Is Seidl's plan optimal for five electrons with a softened Coulomb repulsion?

On a continuous line, the unit cells from x = 0 to 11 have constant densities ρ = A 0.6, B 0.55, C 0.3, D 0.45, E 0.25, F 0.7, G 0.65, H 0.65, J 0.4, K 0.25, L 0.2. Pairs at distance d repel with w = 1/√(d² + 4). V is the least mean repulsion of any plan, a joint distribution of the 5 positions with density ρ.

Bounds on V are rounded outwards (lower ones down, upper ones up), and percentages come from the printed numbers. Numbers after “at least” are rounded down, and those after “within” up, as is the constant κ.

With ∫xρ = 25.4 and ∫x²ρ ≈ 172.967, the mean d² of a pair is at most (1/2)(172.967 − 645.16/5) ≈ 21.97, which would need a fixed centre of mass. As w is falling and convex in d², V ≥ 1.962.

The running totals of ρ are 0.6, 1.15, 1.45, 1.9, 2.15, 2.85, 3.5, 4.15, 4.55, 4.8, 5. Seidl's plan puts particles where they reach t, t + 1, t + 2, t + 3 and t + 4, for t uniform in (0, 1), moving linearly through
t | positions | repulsion, at the unrounded positions
0 | 0, 1.73, 4.4, 6.23, 7.77 | 2.543
0.15 | 0.25, 2, 5, 6.46, 8 | 2.566
0.45 | 0.75, 3, 5.43, 6.92, 8.75 | 2.541
0.5 | 0.83, 3.11, 5.5, 7, 8.88 | 2.535
0.55 | 0.92, 3.22, 5.57, 7.08, 9 | 2.529
0.6 | 1, 3.33, 5.64, 7.15, 9.2 | 2.510
0.8 | 1.36, 3.78, 5.93, 7.46, 10 | 2.447
0.85 | 1.45, 3.89, 6, 7.54, 10.25 | 2.426
0.9 | 1.55, 4, 6.08, 7.62, 10.5 | 2.406
1 | 1.73, 4.4, 6.23, 7.77, 11 | 2.387
Integrating over t gives V ≤ 2.5058. The plan would be optimal if w were convex in d, but w is concave below d ≈ 1.41. The tangent at d = 2.55 stays under w down to 0, and using it on that stretch makes w convex and gives V ≥ 2.4843. The two differ because neighbours come within 1.47.

A plan on cell centres becomes a continuous one, with the same distances, when all particles slide together across their cells. This one gives V ≤ 2.535:
probability | cells | d | repulsion, rounded
0.05 | ABEGH | 1, 4, 6, 7, 3, 5, 6, 2, 3, 1 | 2.666
0.1 | ABEGJ | 1, 4, 6, 8, 3, 5, 7, 2, 4, 2 | 2.481
0.3 | ACFGJ | 2, 5, 6, 8, 3, 4, 6, 1, 3, 2 | 2.556
0.1 | ADFHH | 3, 5, 7, 7, 2, 4, 4, 2, 2, 0 | 2.746
0.05 | ADFHK | 3, 5, 7, 9, 2, 4, 6, 2, 4, 2 | 2.375
0.15 | BDFHK | 2, 4, 6, 8, 2, 4, 6, 2, 4, 2 | 2.523
0.1 | BDFHL | 2, 4, 6, 9, 2, 4, 7, 2, 5, 3 | 2.375
0.05 | BDGGK | 2, 5, 5, 8, 3, 3, 6, 0, 3, 3 | 2.614
0.1 | BEGHL | 3, 5, 6, 9, 2, 3, 6, 1, 4, 3 | 2.467

For a lower bound, take any plan and round each coordinate up or down at random, independently and without bias, to a mesh of spacing h. That adds a variance of h²/6 on average, so if w″ ≤ κ the repulsion rises by at most κh²/6 for each pair, or 5κh²/3 in all. Here w″ peaks at d² = 6, and κ = 0.0253 suffices. Whatever the plan, each cell's weight goes equally to its ends, giving node occupations m. So for any potential u on the nodes, the rounded plan costs at least the mesh bound, Σmu + min(repulsion − Σu), minimized over all their configurations. For h = 1, with an optimal u rounded:
x = 0, 1, 2, 3, 4, 5, 6, 7, 8, 9, 10, 11: m = 0.3, 0.575, 0.425, 0.375, 0.35, 0.475, 0.675, 0.65, 0.525, 0.325, 0.225, 0.1; u = 0.148, 0.299, 0.446, 0.512, 0.593, 0.626, 0.659, 0.601, 0.509, 0.318, 0.148, 0
Rounded down, Σmu is 2.3421 and the minimum is 0.1665, with particles at 1, 3, 5, 7 and 9.

Finer meshes, with upper bounds from sliding plans across cells of side h (the best of which stands for V in gap/V), give
h | nodes | mesh bound | 5κh²/3, rounded up | V ≥ | V ≤ | gap/V | time
1 | 12 | 2.508 | 0.043 | 2.465 | 2.535 | 2.8% | 0.03 s
1/2 | 23 | 2.5042 | 0.0106 | 2.4936 | 2.5143 | 0.83% | 0.2 s
1/4 | 45 | 2.5061 | 0.0027 | 2.5034 | 2.5072 | 0.15% | 2 s

The best of these bounds are 2.5034 ≤ V ≤ 2.5058, so Seidl's plan is within 0.096%, but not proved optimal. Changing the range in w = 1/√(d² + s), and taking the better of the mesh h = 1/4 and the bounds from Seidl's plan:
s | V ≥ | V ≤ | Seidl's plan | which is
0.25 | 3.1739 | 3.1740 | 3.1740 | optimal, as the tangent at d = 0.64 leaves w unchanged at all its distances
1 | 2.9772 | 2.9773 | 2.9773 | optimal, as the tangent at d = 1.28 leaves w unchanged at all its distances
9 | 2.1014 | 2.1032 | 2.1067 | too high by at least 0.16%
36 | 1.36992 | 1.37033 | 1.37585 | too high by at least 0.40%